Casimir inequalities for a spin-(2, ½, ½, 1) Heisenberg strip with four sites, one triangle and two squares per cell

Each cell n ∈ ℤ has spins aₙ, bₙ, cₙ and dₙ of lengths 2, ½, ½ and 1 (ħ = 1), and

H = Σₙ [aₙ·bₙ + cₙ·aₙ₊₁ + aₙ·cₙ + bₙ·aₙ₊₁ + bₙ·dₙ + dₙ·cₙ₊₁ + cₙ·bₙ₊₁].

Bound the ground-state energy per cell, e, in exact rationals by adding angular momenta.

Bounds and percentage ranges are rounded outwards (lower ends down, upper ends up), but a fraction's decimal after ≈ is rounded to the nearest. The gap and percentages come from the printed bounds.

Averaged over n, let x = ⟨aₙ·bₙ + cₙ·aₙ₊₁⟩/2, y = ⟨aₙ·cₙ + bₙ·aₙ₊₁⟩/2, z = ⟨bₙ·dₙ + dₙ·cₙ₊₁⟩/2 and u = ⟨cₙ·bₙ₊₁⟩, so that e = 2x + 2y + 2z + u. A block here is two groups of spins, with one coupling inside each and one between them. The pairs in a group of total length A add up to [A(A + 1) − Σs(s + 1)]/2, and groups of lengths A ≥ B have a scalar product in [−B(A + 1), AB]. A block's lowest level, averaged over its images under the lattice's symmetries, is a linear inequality on the means, and a linear program combines these.

Single bonds give x ≥ −3/2, y ≥ −3/2, z ≥ −1 and u ≥ −3/4, so e ≥ −3 − 3 − 2 − 3/4 = −35/4 = −8.75.

Blocks of three spins:
- b₁·(a₁ + a₂) ≥ −½×(4 + 1), so x + y ≥ −5/2 (the last optimum had −3).
- b₁·(a₁ + d₁) ≥ −½×(3 + 1), so x + z ≥ −2 (was −5/2).
- With c₁ + b₂ of length 0 or 1, a₂·(c₁ + b₂) + 3 c₁·b₂ is at least 0 − 9/4 = −9/4 or −3 + 3/4 = −9/4, so 2x + 3u ≥ −9/4 (was −21/4).
- b₁·(d₁ + a₂) ≥ −½×(3 + 1), so y + z ≥ −2 (was −5/2).
Then e = (2/3)(x + y) + (2/3)(x + z) + (1/3)(2x + 3u) + (4/3)(y + z) ≥ −5/3 − 4/3 − 3/4 − 8/3 = −77/12 ≈ −6.4167. An optimal point is x = −5/4, y = −5/4, z = −3/4, u = 1/12.

Blocks of four spins:
- b₁·(a₁ + d₁ + a₂) ≥ −½×(5 + 1), so x + y + z ≥ −3 (was −13/4).
Then e = (4/3)(x + y + z) + (1/3)(2x + 3u) + (2/3)(y + z) ≥ −4 − 3/4 − 4/3 = −73/12 ≈ −6.0833. An optimal point is x = −1, y = −1, z = −1, u = −1/12. Such blocks of five or six gain nothing in x, y, z and u alone.

Bring in the uncoupled p = ⟨dₙ·aₙ₊₁⟩, q = ⟨aₙ·dₙ + dₙ·aₙ₊₂⟩/2, r = ⟨aₙ·aₙ₊₁⟩ and t = ⟨aₙ·bₙ₊₁ + cₙ·aₙ₊₂⟩/2, which must cancel in the end:
- With a₁ + d₁ + a₂ of length 0, 1, 2, 3, 4 or 5, 10 b₁·(a₁ + d₁ + a₂) + a₁·d₁ + a₁·a₂ + d₁·a₂ is at least −7, −16, −19, −21, −22 or −22, so 10x + 10y + 10z + p + q + r ≥ −22.
- With c₁ + b₂ of length 0 or 1, (a₁ + a₂)·(c₁ + b₂) + 5 c₁·b₂ is at least 0 − 15/4 = −15/4 or −5 + 5/4 = −15/4, so 2x + y + 5u + t ≥ −15/4.
- With a₂ + b₂ of length 3/2 or 5/2, −5 a₁·(a₂ + b₂) + 4 a₂·b₂ is at least −15 − 6 = −21 or −25 + 4 = −21, so 4x − 5r − 5t ≥ −21.
- With a₁ + a₂ of length 0, 1, 2, 3 or 4, −4 d₁·(a₁ + a₂) + a₁·a₂ is at least −6, −9, −11, −12 or −12, so −4p − 4q + r ≥ −12.
Then e = (1/7)(10x + 10y + 10z + p + q + r) + (5/28)(2x + y + 5u + t) + (1/28)(2x + 3u) + (1/28)(4x − 5r − 5t) + (11/28)(y + z) + (5/28)z + (1/28)(−4p − 4q + r) ≥ −22/7 − 75/112 − 9/112 − 3/4 − 11/14 − 5/28 − 3/7 = −169/28 ≈ −6.0357. An optimal point is x = −27/28, y = −1, z = −1, u = −3/28, p = 2, q = 27/14, r = 26/7, t = −2/7.

All two-group blocks of up to six among seven consecutive spins (ordered a₁, b₁, c₁, d₁, a₂, …), with 16 unknowns, give e ≥ −5.8366 from 13 inequalities, a separate certificate that is not printed. The uncoupled p, q, r and t were picked with hindsight, by trying subsets of the means in this program's certificate.

From above, take products of blocks in which two groups at full length are coupled to their least total spin. The projection theorem gives the moments, and a bond between blocks has their product. Periods of 1 and 2 cells were searched.
- Single spins, repeated every cell: point a₁, d₁ up and b₁, c₁ down. Then x = −1, y = −1, z = −1/2 and u = 1/4, so e ≤ −19/4 = −4.75.
- Pairs: nothing lower was found.
- Up to four spins, repeated every cell: couple d₁ + a₂ (spin 3) with b₁ + c₂ (spin 1) to total spin 2, pointing up, so that, for example, ⟨b₁·d₁⟩ = −2/3, ⟨b₁·a₂⟩ = −4/3, ⟨dᶻ₁⟩ = 8/9, ⟨aᶻ₂⟩ = 16/9 and ⟨bᶻ₁⟩ = −1/3. Then x = −16/27, y = −4/3, z = −2/3 and u = 1/9, so e ≤ −137/27 ≈ −5.0741.

Numerically, locally translation-invariant density matrices on 8 spins certify e ≥ −5.756 (2 s for the best cluster tried), and a matrix-product state of bond dimension 32 certifies e ≤ −5.708 (0.9 s). The gap between the rational bounds −5.8366 (from all two-group blocks) and −137/27 is 0.763, about 13% of |e| ≈ 5.708. By the numerical bounds, the rational lower bound's own error is 10 to 17% of that gap.

The matrix-product state has x = −1.139, y = −1.194, z = −0.615, u = 0.188, p = 1.953, q = 1.861, r = 3.744 and t = −0.762 (uncertified). Its excess over −169/28 is the sum of each inequality's slack times its multiplier:

inequality | slack | multiplier | product
10x + 10y + 10z + p + q + r ≥ −22 | 0.078 | 1/7 | 0.011
2x + y + 5u + t ≥ −15/4 | 0.456 | 5/28 | 0.081
2x + 3u ≥ −9/4 | 0.536 | 1/28 | 0.019
4x − 5r − 5t ≥ −21 | 1.534 | 1/28 | 0.055
y + z ≥ −2 | 0.191 | 11/28 | 0.075
z ≥ −1 | 0.385 | 5/28 | 0.069
−4p − 4q + r ≥ −12 | 0.488 | 1/28 | 0.017

These products, from the rounded means, add up to 0.327.

With coupling J on the u bonds, e = 2x + 2y + 2z + Ju. Keep to coupled pairs. Other blocks then matter too:
- b₂·(c₁ + d₂ + a₃) ≥ −½×(7/2 + 1), so y + z + u ≥ −9/4.

J | optimal x, y, z, u | e ≥
0 to 3 | −1, −1, −1, −1/12 | −6 − (1/12)J
3 to 4 | −3/4, −1, −1, −1/4 | −11/2 − (1/4)J